Interstitial ordering on the fcc lattice, with a hard core, V₂, V₄ and V₅

The infinite fcc lattice consists of the integer points (x, y, z) with x + y + z even, with metric R² = x² + y² + z². Each site has an occupation n = 0 or 1, and H = Σ V nᵢnⱼ, counting each pair once, with couplings labelled by symmetry class. No two particles may form a pair of class 1. The particles model guest atoms in the octahedral holes of an fcc host, ignoring any lower symmetry of the host.

class | R² | example | pairs per site
1 | 2 | (0,0,0) to (1,1,0) | 6
2 | 4 | (0,0,0) to (2,0,0) | 3
4 | 8 | (0,0,0) to (2,2,0) | 6
5 | 10 | (0,0,0) to (3,1,0) | 12

Bound the least energy per site E₀ at each filling θ from 0 to close packing, for (V₂, V₄, V₅) = (5, −1, 1), (20, 5, 13), (10, 5, −3), (12, 3, −1), (5, −3, 2), (8, 5, 2), (−3, 2, 2) and (10, 3, 1).

With spatial averages θ = ⟨n⟩ and P = ⟨nᵢnⱼ⟩, the energy per site is E = 3V₂P₂ + 6V₄P₄ + 12V₅P₅. An inequality that holds in every state of a small cluster can be averaged over all the cluster's symmetry images. That makes it a linear constraint on these moments in any configuration, periodic or not. Below, a, b, c, … are the values on a cluster's sites, in order, and brackets give the classes of their pairs. Coexisting domains of two structures attain the chord between their points (θ, E). Kanamori's method proves a chord to be E₀ by writing E minus the chord as a sum of nonnegative terms.

For (5, −1, 1), E = 15P₂ − 6P₄ + 12P₅. A search of periodic cells suggests these structures, with moments (θ, P₂, P₄, P₅):
I: the empty lattice; (0, 0, 0, 0); E = 0
II: particles only at (0,0,0), with periods (2,2,0), (2,0,2), (0,2,2) (8-site cell); (1/8, 0, 1/8, 0); E = −3/4
III: particles only where 2x + z ≡ 0 mod 4 (4-site cell); (1/4, 1/6, 1/12, 0); E = 2

On the pair a (0,0,0), b (2,2,0) [in class 4], L₁ = ⟨b(1−a)⟩ = θ − P₄ ≥ 0.
Chord I–II is exact, as E + 6θ = 6L₁ + 15P₂ + 12P₅ ≥ 0.
On the 14-site cluster a (0,1,−1), b (−2,0,0), c (0,0,0), d (2,0,0), e (−1,1,0), f (1,1,0), g (0,2,0), k (0,−1,1), l (−1,0,1), m (1,0,1), o (−2,1,1), p (0,1,1), r (2,1,1), s (0,0,2), add these lines, whose means follow the arrows:
  −4(c + e + f + l + m + p) → −24θ
  4(ef + lm) + 2(ap + cg + cs + kp) → 16P₂
  −(ao + ar + bg + bs + dg + ds + ko + kr) → −8P₄
  bf + bm + de + dl + er + fo + lr + mo → 8P₅
  4(em + fl) − (ab + ad + bk + dk + go + gr + os + rs) → 0, in a further class 3, with R² = 6
Over 197 allowed states the least sum is −4, so L₂ = 1 − 6θ + 4P₂ − 2P₄ + 2P₅ ≥ 0.
On the sites of L₂, add:
  2(a + g + k + s) − 3(b + d + o + r) − 6(c + e + f + l + m + p) → −40θ
  8(ef + lm) + 3(bc + cd + op + pr) → 28P₂
  −(ao + ar + bg + bs + dg + ds + ko + kr) → −8P₄
  4(bf + bm + de + dl + er + fo + lr + mo) → 32P₅
  6(em + fl) + 3(bp + co + cr + dp) − (ab + ad + bk + dk + go + gr + os + rs) − 2(al + am + ek + es + fk + fs + gl + gm) → 0, in class 3
Over 197 allowed states the least sum is −6, so L₃ = 3 − 20θ + 14P₂ − 4P₄ + 16P₅ ≥ 0.
Chord II–III is exact, as E − (22θ − 7/2) = 2L₂ + (1/2)L₃ ≥ 0.
On the regular tetrahedron a (0,0,0), b (1,1,0), c (1,0,1), d (0,1,1) [all pairs excluded], only one particle fits, so L₄ = 1 − 4θ ≥ 0.
Also 1/4 − θ = (1/4)L₄, so III is close-packed.

So at chemical potential μ the ground state has θ = 1/8 for −6 < μ < 22. A linear program at fixed θ also bounds E₀, starting from the range that the one-site moment leaves each term alone (Fréchet's inequalities). The table gives its bound at the θ of II and III as larger clusters are admitted, and the worst gap there, relative to |E| = 2 of III.

θ | 1/8 | 1/4 | gap
each term alone (Fréchet) | −3/4 | −3/2 | 175%
plus L on ≤ 4 sites | −3/4 | −3/2 | 175%
plus L on ≤ 14 sites | −3/4 | 2 | 0

For (20, 5, 13), E = 60P₂ + 30P₄ + 156P₅. The candidates are:
I: θ = 0, E = 0
IV: particles only at (0,0,0), (3,2,1), (1,3,2), (2,1,3), with periods (4,0,0), (0,4,0), (0,0,4) (32-site cell); (1/8, 0, 0, 0); E = 0
V: particles only at (0,0,0), (2,0,0), (3,2,1), (1,1,2), (1,3,2), (3,2,3), with periods (4,0,0), (0,4,0), (0,0,4) (32-site cell); (3/16, 1/16, 0, 0); E = 15/4
III: θ = 1/4, E = 25/2

Chord I–IV is exact, as E = 60P₂ + 30P₄ + 156P₅ ≥ 0.
On a (0,−2,0), b (2,−2,0), c (−1,−1,0), d (1,−1,0), e (3,−1,0), f (0,0,0), g (2,0,0), k (−1,1,0), l (1,1,0), m (3,1,0), o (0,2,0), p (2,2,0), add:
  −(a + b + c + e + k + m + o + p) − 2(d + f + g + l) → −16θ
  2(dl + fg) + ab + af + bg + cd + ck + de + em + fo + gp + kl + lm + op → 16P₂
  ag + bf + cl + dk + dm + el + fp + go → 8P₄
  ae + ak + al + bc + bl + bm + cg + co + do + dp + ef + ep + fm + gk + kp + mo → 16P₅
Over 257 allowed states the least sum is −2, so L₅ = 1 − 8θ + 8P₂ + 4P₄ + 8P₅ ≥ 0.
Chord IV–V is exact, as E − (60θ − 15/2) = (15/2)L₅ + 96P₅ ≥ 0.
On the tetrahedron a (0,0,0), b (2,0,0), c (0,2,0), d (0,0,2) [ab, ac, ad in class 2; bc, bd, cd in 4], the integer N = b+c+d−a has ⟨N⟩ = 2θ and ⟨N²⟩ = 4θ − 6P₂ + 6P₄, so N(N−1) ≥ 0 gives L₆ = θ − 3P₂ + 3P₄ ≥ 0.
On the sites of L₂, add:
  −3(b + d + o + r) − 4(e + f + l + m) − 6(c + p) → −40θ
  6(ef + lm) + 3(bc + cd + op + pr) → 24P₂
  3(bf + bm + de + dl + er + fo + lr + mo) → 24P₅
  3(bp + co + cr + dp) + 2(em + fl) − 2(al + am + ek + es + fk + fs + gl + gm) → 0, in class 3
Over 197 allowed states the least sum is −6, so L₇ = 3 − 20θ + 12P₂ + 12P₅ ≥ 0.
Chord V–III is exact, as E − (140θ − 45/2) = 10L₆ + (15/2)L₇ + 66P₅ ≥ 0.
So θ = 1/8 for 0 < μ < 60 and θ = 3/16 for 60 < μ < 140. At θ = 1/4 the linear program's bound, with Fréchet's inequalities always kept, drops from 25/2 to 10 without L₆. No other single L matters there.

For (10, 5, −3), E = 30P₂ + 30P₄ − 36P₅. The candidates are:
I: θ = 0, E = 0
VI: particles only where 3x + 2y − z ≡ 0 mod 7 (7-site cell); (1/7, 0, 0, 1/28); E = −9/7
VII: particles only where 2x + z ≡ 0 mod 5 (5-site cell); (1/5, 1/15, 0, 1/30); E = 4/5
III: θ = 1/4, E = 15/2

On a (1,0,−1), b (0,0,0), c (2,0,0), d (1,3,0), e (1,0,1) [ab, ac, be, ce excluded; ae, bc in 2; ad, bd, cd, de in 5], N = a+b+c−d+e has ⟨N⟩ = 3θ and ⟨N²⟩ = 5θ + 4P₂ − 8P₅, so N(N−1) ≥ 0 gives L₈ = θ + 2P₂ − 4P₅ ≥ 0.
Chord I–VI is exact, as E + 9θ = 9L₈ + 12P₂ + 30P₄ ≥ 0.
On a (1,1,−2), b (0,0,0), c (2,0,0), d (1,1,0), e (0,2,0), f (2,2,0), g (1,0,1), k (0,1,1), l (2,1,1), m (1,2,1), o (1,1,2), add:
  6a + o − 2(b + c + d + e + f + g + k + l + m) → −11θ
  3(bc + be + cf + ef) + 2(gm + kl) − do − 6ad → 9P₂
  3(bf + ce) → 6P₄
  −3(ag + ak + al + am) → −12P₅
  2(bl + bm + ck + cm + eg + el + fg + fk) − (bo + co + eo + fo) − 3(ab + ac + ae + af) → 0, in class 3
Over 104 allowed states the least sum is −2, so L₉ = 2 − 11θ + 9P₂ + 6P₄ − 12P₅ ≥ 0.
On a (0,0,0), b (2,0,0), c (1,1,0), d (0,2,0), e (2,2,0), f (1,0,1), g (0,1,1), k (2,1,1), l (1,2,1), m (0,0,2), o (2,0,2), p (1,1,2), r (0,2,2), s (2,2,2), add:
  −(a + b + c + d + e + f + g + k + l + m + o + p + r + s) → −14θ
  ab + ad + am + be + bo + de + dr + es + mo + mr + os + rs → 12P₂
  ae + ao + ar + bd + bm + bs + dm + ds + eo + er + ms + or → 12P₄
Over 355 allowed states the least sum is −2, so L₁₀ = 1 − 7θ + 6P₂ + 6P₄ ≥ 0.
Chord VI–VII is exact, as E − ((73/2)θ − 13/2) = 3L₉ + (1/2)L₁₀ + 9P₄ ≥ 0.
On the regular octahedron a (1,0,−1), b (1,−1,0), c (0,0,0), d (2,0,0), e (1,1,0), f (1,0,1) [ab, ac, ad, ae, bc, bd, bf, ce, cf, de, df, ef excluded; af, be, cd in 2], N = a+b+c+d+e+f has ⟨N⟩ = 6θ and ⟨N²⟩ = 6θ + 6P₂, so (N−1)(N−2) ≥ 0 gives L₁₁ = 1 − 6θ + 3P₂ ≥ 0.
On the sites of L₂, add:
  −(e + f + l + m) − 2(c + p) → −8θ
  −(bf + bm + de + dl + er + fo + lr + mo) − 2(as + gk) → −12P₅
Over 197 allowed states the least sum is −2, so L₁₂ = 1 − 4θ − 6P₅ ≥ 0.
Chord VII–III is exact, as E − (134θ − 26) = 10L₆ + 20L₁₁ + 6L₁₂ ≥ 0.
So θ = 1/7 for −9 < μ < 73/2 and θ = 1/5 for 73/2 < μ < 134. At θ = 1/4 the linear program's bound drops from 15/2 to 5 without L₆ and 15/4 without L₁₂. No other single L matters there.

For (12, 3, −1), E = 36P₂ + 18P₄ − 12P₅. The candidates are:
I: θ = 0, E = 0
VI: θ = 1/7, E = −3/7
VIII: particles only where 3x + 5y − z ≡ 0 mod 12 (6-site cell); (1/6, 0, 1/36, 1/36); E = 1/6
VII: θ = 1/5, E = 2
III: θ = 1/4, E = 15/2

Chord I–VI is exact, as E + 3θ = 3L₈ + 30P₂ + 18P₄ ≥ 0.
Chord VI–VIII is exact, as E − (25θ − 4) = L₉ + 2L₁₀ + 15P₂ ≥ 0.
Chord VIII–VII is exact, as E − (55θ − 9) = L₉ + 2L₁₀ + 5L₁₁ ≥ 0.
Chord VII–III is exact, as E − (110θ − 20) = 6L₆ + 18L₁₁ + 2L₁₂ ≥ 0.
So θ = 1/7 for −3 < μ < 25, θ = 1/6 for 25 < μ < 55 and θ = 1/5 for 55 < μ < 110. At θ = 1/4 the linear program's bound drops from 15/2 to 6 without L₆ and 25/4 without L₁₂. No other single L matters there.

For (5, −3, 2), E = 15P₂ − 18P₄ + 24P₅. The candidates are:
I: θ = 0, E = 0
II: θ = 1/8, E = −9/4
IX: particles only at (0,0,0), with periods (2,0,0), (0,2,0), (0,0,2) (4-site cell); (1/4, 1/4, 1/4, 0); E = −3/4

Chord I–II is exact, as E + 18θ = 18L₁ + 15P₂ + 24P₅ ≥ 0.
Chord II–IX is exact, as E − (12θ − 15/4) = (21/2)L₁ + (15/4)L₂ + (33/2)P₅ ≥ 0.
So θ = 1/8 for −18 < μ < 12.

For (8, 5, 2), E = 24P₂ + 30P₄ + 24P₅. The candidates are:
I: θ = 0, E = 0
IV: θ = 1/8, E = 0
V: θ = 3/16, E = 3/2
VII: θ = 1/5, E = 12/5
III: θ = 1/4, E = 13/2

Chord I–IV is exact, as E = 24P₂ + 30P₄ + 24P₅ ≥ 0.
Chord IV–V is exact, as E − (24θ − 3) = 3L₅ + 18P₄ ≥ 0.
On a (1,0,−1), b (0,1,−1), c (1,−1,0), d (0,0,0), e (2,0,0), f (−1,1,0), g (1,1,0), k (0,2,0), l (1,0,1), m (0,1,1), add:
  −(a + b + l + m) − 6(c + d + e + f + g + k) → −40θ
  6(cg + de + dk + fg) → 24P₂
  6(cf + ek) → 12P₄
  6(ck + ef) → 12P₅
  af + ak + bc + be + cm + em + fl + kl − 4(am + bl) → 0, in class 3
Over 37 allowed states the least sum is −6, so L₁₃ = 3 − 20θ + 12P₂ + 6P₄ + 6P₅ ≥ 0.
On a (1,0,−1), b (0,1,−1), c (1,−1,0), d (0,0,0), e (2,0,0), f (−1,1,0), g (1,1,0), k (0,2,0), l (0,−1,1), m (−1,0,1), o (1,0,1), p (2,1,1), r (1,2,1), s (0,0,2), t (1,1,2), add:
  −3(f + k + m + r + s + t) − 9(a + b + c + e + l + p) − 11(d + g + o) → −105θ
  3(ao + cg + de + dk + ds + fg + gt + mo + or) → 27P₂
  9(bl + bp + lp) + 3(am + ar + cf + ct + ek + es) → 45P₄
  3(as + at + bs + bt + ck + cr + ef + em + fp + kl + lr + mp) → 36P₅
  3(af + ak + cm + cs + er + et) + 2(bo + dp + gl) − (dr + dt + fo + gm + gs + ko) − 3(fr + fs + km + kt + mt + rs) → 0, in class 3
Over 223 allowed states the least sum is −18, so L₁₄ = 6 − 35θ + 9P₂ + 15P₄ + 12P₅ ≥ 0.
Chord V–VII is exact, as E − (72θ − 12) = (4/5)L₁₃ + (8/5)L₁₄ + (6/5)P₄ ≥ 0.
Chord VII–III is exact, as E − (82θ − 14) = 2L₁₁ + 2L₁₄ ≥ 0.
So θ = 1/8 for 0 < μ < 24, θ = 3/16 for 24 < μ < 72 and θ = 1/5 for 72 < μ < 82.

For (−3, 2, 2), E = −9P₂ + 12P₄ + 24P₅. The candidates are:
I: θ = 0, E = 0
V: θ = 3/16, E = −9/16
III: θ = 1/4, E = −1/2

Chord I–V is exact, as E + 3θ = 3L₆ + 3P₄ + 24P₅ ≥ 0.
Chord V–III is exact, as E − (θ − 3/4) = (27/8)L₆ + (1/8)L₁₄ + (45/2)P₅ ≥ 0.
So θ = 3/16 for −3 < μ < 1. At θ = 3/16 the linear program's bound drops from −9/16 to −27/16 without L₆. No other single L matters there.

For (10, 3, 1), E = 30P₂ + 18P₄ + 12P₅. The candidates are:
I: θ = 0, E = 0
IV: θ = 1/8, E = 0
VIII: θ = 1/6, E = 5/6
VII: θ = 1/5, E = 12/5
III: θ = 1/4, E = 13/2

Chord I–IV is exact, as E = 30P₂ + 18P₄ + 12P₅ ≥ 0.
On a (0,0,0), b (2,0,0), c (−1,1,0), d (1,1,0), e (0,2,0), f (2,2,0), g (−1,0,1), k (1,0,1), l (0,1,1), m (2,1,1), o (−1,2,1), p (1,2,1), r (0,0,2), s (2,0,2), t (−1,1,2), u (1,1,2), v (0,2,2), w (2,2,2), add:
  −2(d + k + l + m + p + u) − 3(c + g + o + t) → −24θ
  3(cd + ct + gk + go + op + tu) + ab + ae + ar + bf + bs + du + ef + ev + fw + kp + lm + rs + rv + sw + vw → 33P₂
  3(cu + dt + gp + ko) + af + as + av + be + br + bw + er + ew + fs + fv + rw + sv → 24P₄
  3(cm + gm + mo + mt) → 12P₅
  3(ck + cp + dg + do + gu + kt + ou + pt) − (am + ap + au + bl + bp + bu + dr + ds + dv + dw + ek + em + eu + fk + fl + fu + kv + kw + ls + lw + mr + mv + pr + ps) → 0, in class 3
Over 849 allowed states the least sum is −3, so L₁₅ = 1 − 8θ + 11P₂ + 8P₄ + 4P₅ ≥ 0.
Chord IV–VIII is exact, as E − (20θ − 5/2) = (1/2)L₅ + 2L₁₅ + 4P₂ ≥ 0.
Chord VIII–VII is exact, as E − (47θ − 7) = L₁₀ + 2L₁₃ ≥ 0.
Chord VII–III is exact, as E − (82θ − 14) = L₆ + 8L₁₁ + L₁₄ ≥ 0.
So θ = 1/8 for 0 < μ < 20, θ = 1/6 for 20 < μ < 47 and θ = 1/5 for 47 < μ < 82.

The searches whose results were kept took 1 s, with candidate clusters and inequalities already listed.